Weighted clusters for the spin-1 Heisenberg model on a 3/8-depleted triangular lattice, J = (0.2, −1, 0.5)

Spins 1 sit on an infinite triangular lattice with 3/8 of its sites removed. Its 2D cell has ten sites (A, B1 to B6, C1 to C3), and C2(0,−1) is C2 shifted by (0,−1) cells. Each cell's 18 bonds form three symmetry classes:
class 1, J₁ = 0.2: B1–C1, B2–C2, B3–C3, B4–C2(0,−1), B5–C1(−1,0), B6–C3(−1,1) (making three-site paths)
class 2, J₂ = −1: A–B1, A–B2, A–B3, A–B4, A–B5, A–B6 (making six-arm stars)
class 3, J₃ = 0.5: B1–B2, B1–B3, B2–B6, B3–B4, B4–B5, B5–B6 (making hexagons)
H = Σ J Sᵢ·Sⱼ counts each bond once, with ħ = 1. Bound the ground-state energy per site, e.

Bounds are rounded outwards (lower ones down, upper ones up). Unless stated otherwise, gaps and percentages come from the printed numbers.

Let c₁, c₂, c₃ be the means of ⟨S·S⟩ over each class. Then e = 0.12 c₁ − 0.6 c₂ + 0.3 c₃. Adding angular momenta shows −c₂ ≥ −1 on a bond, 2c₃ ≥ −3 on a two-arm star (B1, B2, B3) and c₁ + 2c₃ ≥ −4 on a three-arm star (B1, B2, B3, C1). Multiplying by 0.6, 0.03 and 0.12 and summing gives e ≥ −1.1700.

Any state bounds e from above. These repeat a unit along the given cell vectors, perhaps with commuting or disjoint gates on top, so that interval arithmetic can evaluate them on the infinite lattice.
optimized unit | repeated by | e ≤
20 unentangled spins | (1,0) (1,−2) | −0.5529
20 spins with 36 commuting gates exp(−iθSᶻSᶻ), one a bond, in local axes | (1,0) (1,−2) | −0.6056
two 10-site clusters | (1,0) (1,−2) | −0.6151
two 10-site clusters joined by two 3-site and four 2-site gates | (1,0) (1,−2) | −0.6245

For Anderson's cluster bound, spread one cell's total couplings, 1.2 for c₁, −6 for c₂ and 3 for c₃, over the matching terms in a cluster, to make an operator W. Averaged over its symmetry copies, ⟨W⟩ = 10e in the ground state, so e ≥ λ/10 for its lowest eigenvalue λ. The weights can be tuned, and other terms added with weights that cancel over equivalent places, since neither changes that average. These are five of 32 clusters tried with tuned weights, each the best trade-off of bound and simplicity in its size range, except IV, picked as a weaker contrast:
I, B1 with its four neighbours and one further site: B1, A, C1, B5(1,0), B2, B3
II, a triangle with four of its six neighbours: A, B1, B2, B3, B6, C1, C2
III, B1 with its four neighbours and three further sites: B1, A, C1, B5(1,0), B2, B3, B4, B6
IV, a class-3 bond with two of its five neighbours and four further sites: B1, B2, C1, C2, B4(0,1), B5(1,0), A(1,0), A(0,1)
V, B1 with its four neighbours and five further sites: B1, A, C1, B5(1,0), B2, B3, B4, B6, C2, C3

The table has certified lower bounds on e, with the number of free weights in brackets. The gap is from a row's best bound to the best trial state's energy, relative to that energy's magnitude, 0.6245.
cluster | sites | bonds by class | equal weights | tuned weights | added pair terms | added four-site terms | gap | seconds
I | 6 | 2+3+2 | −0.8043 | −0.7049 (2) | −0.6981 (4) | none free | 12% | 0.3
II | 7 | 2+4+3 | −0.7172 | −0.6846 (2) | −0.6815 (6) | −0.6779 (12) | 8.6% | 0.6
III | 8 | 2+5+4 | −0.7276 | −0.6806 (4) | −0.6740 (12) | −0.6681 (23) | 7.0% | 2
IV | 8 | 4+2+1 | −1.3014 | −1.2611 (1) | −1.2592 (4) | −1.2591 (5) | 102% | 0.7
V | 10 | 4+5+4 | −0.7174 | −0.6684 (5) | −0.6657 (22) | not run | 6.6% | 27
On V, tuned weights close 53% of the gap from −0.7174 and added pair terms 2.9%. The 7 sites of II beat the 8 of IV by 0.5812.

Number the sites of V from 1 to 10. Each row's terms share its weight evenly.
for | terms | equal weight | mean in a ground state of that W | tuned weight
c₁ | 1–3 | 0.3 | −0.954 | 0.54
c₁ | 3–4 | 0.3 | −1.715 | 0.16
c₁ | 5–9, 6–10 | 0.6 | −1.477 | 0.5
c₂ | 1–2 | −1.2 | 0.604 | −2.13
c₂ | 2–5, 2–6 | −2.4 | −0.132 | −2.96
c₂ | 2–7, 2–8 | −2.4 | 0.757 | −0.91
c₃ | 1–5, 1–6 | 1.5 | −1.082 | 2.1
c₃ | 5–8, 6–7 | 1.5 | −1.093 | 0.9
Equal weights let c₂ be −0.132 on 2–5 but 0.757 on the equivalent 2–7. Tuning gives these two terms the weights −1.5 and −0.46, and both means become 0.403 in a mixture of the tuned W's lowest states. For total Sᶻ = 1, 2, 3, 4, 5, W's lowest levels are −6.6837, −6.6837, −6.6837, −6.6824, −6.4642, and no other sector goes below the least of them. With these rounded weights, interval Cholesky factorization proves W ≥ −6.6838, so e ≥ −0.6684.

That optimum still tells apart operators that the lattice makes equivalent. Added terms equalize the sets (a), (b) and (c) in turn, each the best of up to four tried, using six of the 17 further free weights.
set | added terms | mean just before its turn | weight
(a) | S·S on 1–9, 1–10 | 0.408 | −0.19
(a) | S·S on 3–5, 3–6 | 0.578 | 0.03
(a) | S·S on 7–10, 8–9 | 0.425 | 0.16
(b) | (S·S)² on 1–2 | 1.113 | 0.34
(b) | (S·S)² on 2–5, 2–6 | 1.103 | 0.09
(b) | (S·S)² on 2–7, 2–8 | 1.058 | −0.43
(c) | S·S on 1–7, 1–8 | 0.881 | −0.1
(c) | S·S on 5–6 | 0.888 | −0.02
(c) | S·S on 7–8 | 0.919 | 0.12
The eight earlier weights are now 0.58, 0.16, 0.46, −2.18, −2.96, −0.86, 2.14, 0.86. With this rounding, W ≥ −6.6633, so e ≥ −0.6664, a gain of 0.002. With unrounded weights, the three steps bring 17%, 66% and 17% of the gain. The table's −0.6657 comes from a separate certificate, with all 22 free weights tuned to seven decimals.

The best lower bound is the table's entry for V with added pair terms, whose certificate isn't printed. So −0.6657 ≤ e ≤ −0.6245, which is 0.0716 to 0.1128 below the unentangled state's −0.5529. Diagonalizing 10 sites with periods (1,0) (0,1) gives an uncertified −0.6008, which the upper bound rules out for the infinite lattice.
uncertified mean | optimum of cluster V | best trial state | difference × coefficient in e
c₁ | −1.3024 | −1.0581 | 0.0293
c₂ | 0.4025 | 0.4267 | −0.0145
c₃ | −0.8929 | −0.8051 | 0.0263
The last column adds up to 0.0411, which differs from cluster V's gap of 0.0412 owing to rounding.

Retuning cluster III, without added terms, at other values of J₃ gives these bounds, beside its uncertified means:
J₃ | e ≥ | c₁ | c₂ | c₃
−0.1 | −0.8105 | −1.32 | 0.99 | 0.97
0.1 | −0.6955 | −1.38 | 0.98 | 0.93
0.3 | −0.6094 | −1.45 | 0.77 | 0.15
0.7 | −0.8063 | −1.29 | 0.27 | −1.17
0.9 | −0.9545 | −1.21 | 0.20 | −1.28
1.3 | −1.2730 | −1.06 | 0.13 | −1.37
Used as a trial state at another J₃, the original ground state has energy e + (0.6 c₃)(J₃ − 0.5), which can't be below that row's bound. Since e ≤ −0.6245, J₃ = 1.3 gives c₃ ≥ (−1.2730 + 0.6245)/0.48 ≥ −1.352 and J₃ = 0.3 gives c₃ ≤ (−0.6094 + 0.6245)/(−0.12) ≤ −0.125.